Diamagnetism and the Landau bound combined

(a) A particle in the plane has H = Π² + V, where Π = p − A and ħ = 2m = 1. The field curl A is B = 4r², and V = r/2. Enclose its lowest energy E₀ over all angular momenta.
(b) As in (a), with B = 8r².

Bounds are rounded outwards (lower ones down, upper ones up). Gaps and percentages come from the rounded numbers as printed.

(a) As [Π₁, Π₂] = iB, Π² − B is a square. By the diamagnetic inequality also Π² ≥ div W − W² for any radial field W, with div W = W′ + W/r. Mixing them in shares θ and 1 − θ gives H ≥ U = V + θB + (1 − θ)(div W − W²).

θ = 1 has U = 4r² + r/2, and so E₀ ≥ 0.

θ = 0 with W = 1/2 has
  U = r/2 + (1/(2r) − 1/4) = r/2 − 1/4 + 1/(2r)
  r(U − 3/4) = r²/2 − r + 1/2 = (1/2)(r − 1)² ≥ 0
so E₀ ≥ 3/4 = 0.75.

θ = 1/2 with W = 2r + 1/5 has
  U = r/2 + (1/2)·4r² + (1/2)(−4r² − 4r/5 + 99/25 + 1/(5r)) = r/10 + 99/50 + 1/(10r)
  r(U − 109/50) = r²/10 − r/5 + 1/10 = (1/10)(r − 1)² ≥ 0
so E₀ ≥ 109/50 = 2.18.

Upper bound. Take A azimuthal, of size r³. Radial states see the potential r⁶ + r/2. The state ψ = e^(−a²r²/2) has ⟨rⁿ⁺²⟩/⟨rⁿ⟩ = (n + 2)/(2a²) and ⟨r⟩ = √π/(2a), and kinetic energy a². So ⟨H⟩ = a² + 6/a⁶ + √π/(4a), which has a minimum near a = 1.45, and a = 3/2 gives E₀ ≤ 9/4 + 128/243 + √π/6 = 2699/972 + √π/6 < 3.08.

So 2.18 ≤ E₀ ≤ 3.08, a gap of 34% of ⟨Π²⟩ (2.61). Numerically (uncertified) E₀ ≈ 2.936. On the same scale the lower bounds 0.00, 0.75 and 2.18 miss it by 112%, 84% and 29%, and the upper by 5.5%.

(b) θ = 1 has U = 8r² + r/2, and so E₀ ≥ 0.

θ = 0 with W = 1/2 has
  U = r/2 + (1/(2r) − 1/4) = r/2 − 1/4 + 1/(2r)
  r(U − 3/4) = r²/2 − r + 1/2 = (1/2)(r − 1)² ≥ 0
so E₀ ≥ 3/4 = 0.75.

θ = 1/2 with W = 8r/3 + 1/6 has
  U = r/2 + (1/2)·8r² + (1/2)(−64r²/9 − 8r/9 + 191/36 + 1/(6r)) = 4r²/9 + r/18 + 191/72 + 1/(12r)
  r(U − 23/8) = 4r³/9 + r²/18 − 2r/9 + 1/12 = (r − 1/2)²(4r/9 + 1/3) + r²/6 ≥ 0
so E₀ ≥ 23/8 > 2.87.

Upper bound. Take A azimuthal, of size 2r³. Radial states see the potential 4r⁶ + r/2. The state ψ = e^(−a²r²/2) has ⟨rⁿ⁺²⟩/⟨rⁿ⟩ = (n + 2)/(2a²) and ⟨r⟩ = √π/(2a), and kinetic energy a². So ⟨H⟩ = a² + 24/a⁶ + √π/(4a), which has a minimum near a = 1.72, and a = 5/3 gives E₀ ≤ 25/9 + 17496/15625 + 3√π/20 < 4.17.

So 2.87 ≤ E₀ ≤ 4.17, a gap of 35% of ⟨Π²⟩ (3.69). Numerically (uncertified) E₀ ≈ 3.966. On the same scale the lower bounds 0.00, 0.75 and 2.87 miss it by 107%, 87% and 30%, and the upper by 5.5%.